Diamagnetism and the Landau bound combined

(a) A particle in the plane has H = Π² + V, where Π = p − A and ħ = 2m = 1. The field curl A is B = 3r, and V = 2r⁴ − 3r². Enclose its lowest energy E₀ over all angular momenta.
(b) As in (a), with V = 3r⁴ − 3r².

Bounds are rounded outwards (lower ones down, upper ones up). Gaps and percentages come from the rounded numbers as printed.

(a) As [Π₁, Π₂] = iB, Π² − B is a square. By the diamagnetic inequality also Π² ≥ div W − W² for any radial field W, with div W = W′ + W/r. Mixing them in shares θ and 1 − θ gives H ≥ U = V + θB + (1 − θ)(div W − W²).

θ = 1 has U = 2r⁴ − 3r² + 3r, and
  U = r(r − 1)²(2r + 3) + r³ + r² ≥ 0
so E₀ ≥ 0.

θ = 0 with W = 13r²/12 + 5/48 has
  U = 2r⁴ − 3r² + (−169r⁴/144 − 65r²/288 + 13r/4 − 25/2304 + 5/(48r)) = 119r⁴/144 − 929r²/288 + 13r/4 − 25/2304 + 5/(48r)
  r(U − 15/16) = 119r⁵/144 − 929r³/288 + 13r²/4 − 2185r/2304 + 5/48 = (r − 1)²[(r − 1/4)²(119r/144 + 5/3) + 115r²/288 + 9r/256] + 5r/768 ≥ 0
so E₀ ≥ 15/16 > 0.937.

θ = 1/2 with W = 7r²/5 + 3/10 has
  U = 2r⁴ − 3r² + (1/2)·3r + (1/2)(−49r⁴/25 − 21r²/25 + 21r/5 − 9/100 + 3/(10r)) = 51r⁴/50 − 171r²/50 + 18r/5 − 9/200 + 3/(20r)
  r(U − 49/40) = 51r⁵/50 − 171r³/50 + 18r²/5 − 127r/100 + 3/20 = (r − 5/6)²[(51/50)r(r − 1/3)² + (119/50)(r − 3/10)² + 8r/1875 + 9/5000] + 77r³/5000 + 7r²/360 ≥ 0
so E₀ ≥ 49/40 = 1.225.

Upper bound. Take A azimuthal, of size r². Radial states see the potential 3r⁴ − 3r². Take ψ = (1 + 3r²/2)φ with φ = e^(−3r²/2), so that ψ′/φ = −9r³/2. Averaging over the normalized φ², ⟨rⁿ⁺²⟩/⟨rⁿ⟩ = (n + 2)/6, so ⟨r²⟩ = 1/3, ⟨r⁴⟩ = 2/9, ⟨r⁶⟩ = 2/9 and ⟨r⁸⟩ = 8/27. Then
  norm = ⟨9r⁴/4 + 3r² + 1⟩ = 1/2 + 1 + 1 = 5/2
  kinetic = ⟨81r⁶/4⟩ = 9/2
  potential = ⟨27r⁸/4 + 9r⁶/4 − 6r⁴ − 3r²⟩ = 2 + 1/2 − 4/3 − 1 = 1/6
and E₀ ≤ (9/2 + 1/6)/(5/2) = 28/15 < 1.867.

So 1.225 ≤ E₀ ≤ 1.867, a gap of 27% of ⟨Π²⟩ (2.41). Numerically (uncertified) E₀ ≈ 1.8488. On the same scale the lower bounds 0.000, 0.937 and 1.225 miss it by 77%, 38% and 26%, and the upper by 0.76%.

(b) θ = 1 has U = 3r⁴ − 3r² + 3r, and
  U = r(r − 2/3)²(3r + 4) + r² + 11r/9 ≥ 0
so E₀ ≥ 0.

θ = 0 with W = 3r²/2 + 1/4 has
  U = 3r⁴ − 3r² + (−9r⁴/4 − 3r²/4 + 9r/2 − 1/16 + 1/(4r)) = 3r⁴/4 − 15r²/4 + 9r/2 − 1/16 + 1/(4r)
  r(U − 13/8) = 3r⁵/4 − 15r³/4 + 9r²/2 − 27r/16 + 1/4 = (r − 9/8)²[(r − 1/3)²(3r/4 + 16/9) + 1643r²/4374 + 349r/2916] + 1193r⁴/34992 + 581r³/186624 ≥ 0
so E₀ ≥ 13/8 = 1.625.

θ = 1/4 with W = 5r²/3 + 1/3 has
  U = 3r⁴ − 3r² + (1/4)·3r + (3/4)(−25r⁴/9 − 10r²/9 + 5r − 1/9 + 1/(3r)) = 11r⁴/12 − 23r²/6 + 9r/2 − 1/12 + 1/(4r)
  r(U − 27/16) = 11r⁵/12 − 23r³/6 + 9r²/2 − 85r/48 + 1/4 = (r − 1/3)²[(r − 1)²(11r/12 + 13/9) + (r − 7/9)² + 5/162] + 31r/3888 + 55/2916 ≥ 0
so E₀ ≥ 27/16 > 1.687.

Upper bound. Take A azimuthal, of size r². Radial states see the potential 4r⁴ − 3r². Take ψ = (1 + 4r²/3)φ with φ = e^(−5r²/3), so that ψ′/φ = −40r³/9 − 2r/3. Averaging over the normalized φ², ⟨rⁿ⁺²⟩/⟨rⁿ⟩ = 3(n + 2)/20, so ⟨r²⟩ = 3/10, ⟨r⁴⟩ = 9/50, ⟨r⁶⟩ = 81/500 and ⟨r⁸⟩ = 243/1250. Then
  norm = ⟨16r⁴/9 + 8r²/3 + 1⟩ = 8/25 + 4/5 + 1 = 53/25
  kinetic = ⟨1600r⁶/81 + 160r⁴/27 + 4r²/9⟩ = 16/5 + 16/15 + 2/15 = 22/5
  potential = ⟨64r⁸/9 + 16r⁶/3 − 4r⁴ − 3r²⟩ = 864/625 + 108/125 − 18/25 − 9/10 = 783/1250
and E₀ ≤ (22/5 + 783/1250)/(53/25) = 6283/2650 < 2.371.

So 1.687 ≤ E₀ ≤ 2.371, a gap of 27% of ⟨Π²⟩ (2.53). Numerically (uncertified) E₀ ≈ 2.3621. On the same scale the lower bounds 0.000, 1.625 and 1.687 miss it by 93%, 29% and 27%, and the upper by 0.35%.